A one-dimensional complex A₃B with contact forces

The real line holds three bosons A of mass 1 and charge −1 and one particle B of mass 2 and charge 4. H = Σpᵢ²/2mᵢ + Σgᵢⱼδ(xᵢ − xⱼ) over six pairs (ħ = 1), with the charges' products g(AA) = 1 and g(AB) = −4. Is A₃B stable, and where is the bottom E of its spectrum?

Decimal bounds, including those on the margin of stability, are rounded outwards (lower ones down, upper ones up). Percentages come from the printed bounds.

A pair of reduced mass μ has the cusp exp(−κ|x|), with κ = −μg: κ(AA) = −1 × 1/2 = −1/2 and κ(AB) = 4 × 2/3 = 8/3. So AB is bound at −½ × 8/3 × 4 = −16/3.

Hall–Post: the internal kinetic energy is the sum of the pairs' relative ones with weights (mᵢ + mⱼ)/5, and each weight divides that pair's energy. Dropping the AA repulsion leaves E ≥ −3 × (16/3)/(3/5) = −80/3 ≥ −26.6667.

Barta: E is at least the least Hψ/ψ of any positive ψ. The product ψ of the six cusps cancels every δ, and decays in each gap at the rate a = Σκ of the pairs spanning it. With vᵢ = −∂ᵢ ln ψ/mᵢ, the two orderings up to reflection have
ordering | a | v | Hψ/ψ = −Σ½mv² | probability
AAAB | 5/3, 13/3, 8 | −5/3, −8/3, −11/3, 4 | −25/18 − 32/9 − 121/18 − 16 = −83/3 | 5/29
AABA | 5/3, 13/3, 5/3 | −5/3, −8/3, 4/3, 5/3 | −25/18 − 32/9 − 16/9 − 25/18 = −73/9 | 24/29
The least value, in AAAB, proves E ≥ −83/3 ≥ −27.6667. The probabilities go as 1/Πa, and averaging gives E ≤ −333/29 ≤ −11.4827.

The v need not be a gradient. Squaring ∂ᵢ + mᵢvᵢ proves E ≥ −max Σ½mv² whenever the separation speeds of two neighbours, before and after their exchange, add up to at least −2g: −2 for AA and 8 for AB. The optimum rounds to this, with v reversed and negated in mirror images.
ordering | v | Σ½mv²
AAAB | −0.82, −1.82, −2.82, 2.73 | 13.4215
AABA | −2.09, −3.09, 0.91, 3.36 | 13.431
In AABA, for instance, AA has 2 × (−1) = −2, AB has 4 + 4 = 8 with ABAA and BA has 2.45 + 5.55 = 8 with AAAB. Hence E ≥ −13.431.

For an upper bound, let the rate in a gap depend freely on the two groups that it separates: a = 2.3 for A–A₂B, 6.9 for B–A₃ and 4.7 for A₂–AB.
ordering | probability | v | Σ½mv² | contacts Σga
AAAB | 0.2500 | −2.3, −2.4, −2.2, 3.45 | 19.85 | 2.3 + 4.7 − 27.6 = −20.6
AABA | 0.7500 | −2.3, −2.4, 1.2, 2.3 | 9.610 | 2.3 − 18.8 − 9.2 = −25.7
The unrounded entries give E ≤ −12.2556, and sums of 3, 8 and 24 such functions, with identical particles told apart and then symmetrized, give −12.5167, −12.5970 and −12.6248 (1.2 s).

Against E ≤ −12.6248, relative gaps are 111% for Hall–Post, 119% for Barta and 6.4% for the unrounded v, whose bound is −13.4274 (6 ms). Dropping the AA repulsion lowers that to −16.843. Uncertified, the optimum's multipliers (and the trial state) give probability 0.619 (0.706) to AABA and 0.381 (0.294) to AAAB, while ⟨δ⟩ is 0.87 (1.09) for AA and 2.46 (2.38) for AB.

The same bound on the fragments gives thresholds of at least −9.7979 for A + A₂B, −16/3 for A₂ + AB and 0 for B + A₃. So A₃B is stable, by at least 2.8269, or about 22% of |E|.